Consistent marginals for the spin-1 XX chain with a field along z

Each site n ∈ ℤ has a spin Sₙ of length 1 (ħ = 1), and

H = Σₙ [−(SˣₙSˣₙ₊₁ + SʸₙSʸₙ₊₁) − 0.5 Sᶻₙ].

Bound the ground-state energy per site, e, by requiring a cluster's density matrix to look translation invariant.

Gaps and percentages come from the printed, rounded numbers, unless stated otherwise.

On S₁S₂S₃, sharing each term equally among its copies gives

K = −(1/2) (Sˣ₁Sˣ₂ + Sʸ₁Sʸ₂ + Sˣ₂Sˣ₃ + Sʸ₂Sʸ₃) − (1/6) (Sᶻ₁ + Sᶻ₂ + Sᶻ₃),

whose translates add up to H. The lowest sectors of K begin at −1.225 for total Sᶻ = 0 (7 states), −(1 + 3√5)/6 ≈ −1.284701 for 1 (6) and −1.040 for 2 (3). So e ≥ −1.28471 (bounds are verified and rounded outwards). Averaged over translations, the true state has the same reduced density matrix (marginal) on S₁S₂ and S₂S₃, and minimizing ⟨K⟩ under that condition raises the bound to −1.2471. To see what matters, each row below requires one more operator to have the same mean on all its copies in the cluster. Each was picked for its gain and simplicity, from up to 13 tried at that step.

operator | copies' means in the previous optimal density matrix | e ≥ | part of the full gain so far | lost if only this row is dropped (from unrounded values)
Sᶻₙ | 0.45, 0.10, 0.45 | −1.2519 | 87% | 18%
(Sᶻₙ)² | 0.479, 0.532, 0.479 | −1.2481 | 97% | 2%
Sᶻₙ(Sᶻₙ₊₁)² | 0.068, 0.057 | −1.2478 | 98% | 0.7%

The multipliers of these conditions add terms that cancel between translates. Rounded, they give the certificate

K′ = −0.5 (Sˣ₁Sˣ₂ + Sʸ₁Sʸ₂) − 0.5 (Sˣ₂Sˣ₃ + Sʸ₂Sʸ₃) − 0.1 Sᶻ₁ − 0.3 Sᶻ₂ − 0.1 Sᶻ₃ − 0.05 (Sᶻ₁)² + 0.1 (Sᶻ₂)² − 0.05 (Sᶻ₃)² + 0.05 Sᶻ₁(Sᶻ₂)² − 0.05 Sᶻ₂(Sᶻ₃)².

On |1, 1, −1⟩, |1, 0, 0⟩, |1, −1, 1⟩, |0, 1, 0⟩, |0, 0, 1⟩, |−1, 1, 1⟩ the matrix is [[−0.3, −0.5, 0, 0, 0, 0], [−0.5, −0.15, −0.5, −0.5, 0, 0], [0, −0.5, 0.2, 0, −0.5, 0], [0, −0.5, 0, −0.2, −0.5, 0], [0, 0, −0.5, −0.5, −0.15, −0.5], [0, 0, 0, 0, −0.5, −0.4]]. The lowest sectors of K′ begin at −1.056 for total Sᶻ = −1, −1.242 for 0 and −1.2500 for 1. So e ≥ −1.2500. The last row's −1.2478 uses the multipliers before rounding, and the full −1.2471 uses all the conditions, in separate certificates.

On S₁…S₄, equal shares give −1.2489, and equal marginals on S₁S₂S₃ and S₂S₃S₄ give −1.2181.

operator | copies' means in the previous optimal density matrix | e ≥ | part of the full gain so far | lost if only this row is dropped (from unrounded values)
Sᶻₙ(Sᶻₙ₊₁)² | 0.13, 0.05, −0.08 | −1.2334 | 50% | 24%
(Sᶻₙ)²Sᶻₙ₊₁ | 0.002, 0.11, 0.08 | −1.2232 | 83% | 21%
Sᶻₙ | 0.280, 0.220, 0.220, 0.280 | −1.2191 | 97% | 7%
Sᶻₙ(Sᶻₙ₊₂)² | 0.126, 0.111 | −1.2186 | 98% | 2%

Rounded, the multipliers of these conditions give

K″ = −0.34 (Sˣ₁Sˣ₂ + Sʸ₁Sʸ₂) − 0.32 (Sˣ₂Sˣ₃ + Sʸ₂Sʸ₃) − 0.34 (Sˣ₃Sˣ₄ + Sʸ₃Sʸ₄) − 0.1 Sᶻ₁ − 0.16 Sᶻ₂ − 0.18 Sᶻ₃ − 0.06 Sᶻ₄ − 0.04 Sᶻ₁(Sᶻ₂)² + 0.18 Sᶻ₂(Sᶻ₃)² − 0.14 Sᶻ₃(Sᶻ₄)² − 0.14 (Sᶻ₁)²Sᶻ₂ + 0.18 (Sᶻ₂)²Sᶻ₃ − 0.04 (Sᶻ₃)²Sᶻ₄ + 0.06 Sᶻ₁(Sᶻ₃)² − 0.06 Sᶻ₂(Sᶻ₄)².

The lowest sectors of K″ begin at −1.2189 for total Sᶻ = 0, −1.2191 for 1 and −1.151 for 2. So e ≥ −1.2191. The last row's −1.2186 uses the multipliers before rounding, and the full −1.2181 uses all the conditions, in separate certificates.

Matrix-product states of bond dimension χ give e ≤ −1.156 (χ = 2), −1.165 (χ = 4) and −1.167 (χ = 8 to 32). The best product state found has −1.063, so the correlation energy is about 0.104. The table's three lower bounds impose no condition, equal means for the terms of H, and equal marginals. The gap from the third to −1.167 is given relative to the correlation energy.

cluster | states | no condition | terms of H | marginals | gap | time
S₁S₂ | 9 | −1.415 | −1.415 | −1.415 | 238% | 0.3 s
S₁S₂S₃ | 27 | −1.28471 | −1.2519 | −1.2471 | 77% | 0.05 s
S₁…S₄ | 81 | −1.2489 | −1.2231 | −1.2181 | 49% | 0.07 s
S₁…S₅ | 243 | −1.230 | −1.205 | −1.202 | 34% | 0.2 s

Hence −1.202 ≤ e ≤ −1.167. The lower bound comes from the marginals on S₁…S₅, by a separate certificate that is not printed. On S₁…S₅, operators outside H close 8% of the gap left at −1.205.

uncertified mean | optimum on 3 spins | on 5 | trial state
SˣₙSˣₙ₊₁ + SʸₙSʸₙ₊₁ | 1.113 | 1.102 | 1.064
Sᶻₙ | 0.267 | 0.200 | 0.208
(Sᶻₙ)² | 0.505 | 0.493 | 0.501
Sᶻₙ(Sᶻₙ₊₁)² | 0.068 | 0.053 | 0.063

The optimum has entropy 0.72 bits on S₁S₂S₃ but 1.50 on S₁S₂, a drop that no translation-invariant state can have. On S₁…S₅ the drop is 1.4 bits.

With coefficient g on O = Sᶻₙ, equal marginals within S₁…S₅ and freshly optimized trial states with χ ≤ 16 give:

g | e ≥ | e ≤ | product state | gap | ⟨O⟩ at the optimum | in the trial state
−0.25 | −1.159 | −1.128 | −1.016 | 28% | 0.099 | 0.103
−0.5 | −1.202 | −1.167 | −1.063 | 34% | 0.200 | 0.208
−0.75 | −1.260 | −1.233 | −1.141 | 29% | 0.315 | 0.317
−1 | −1.357 | −1.326 | −1.250 | 41% | 0.400 | 0.429
−1.5 | −1.621 | −1.599 | −1.562 | 59% | 0.600 | 0.666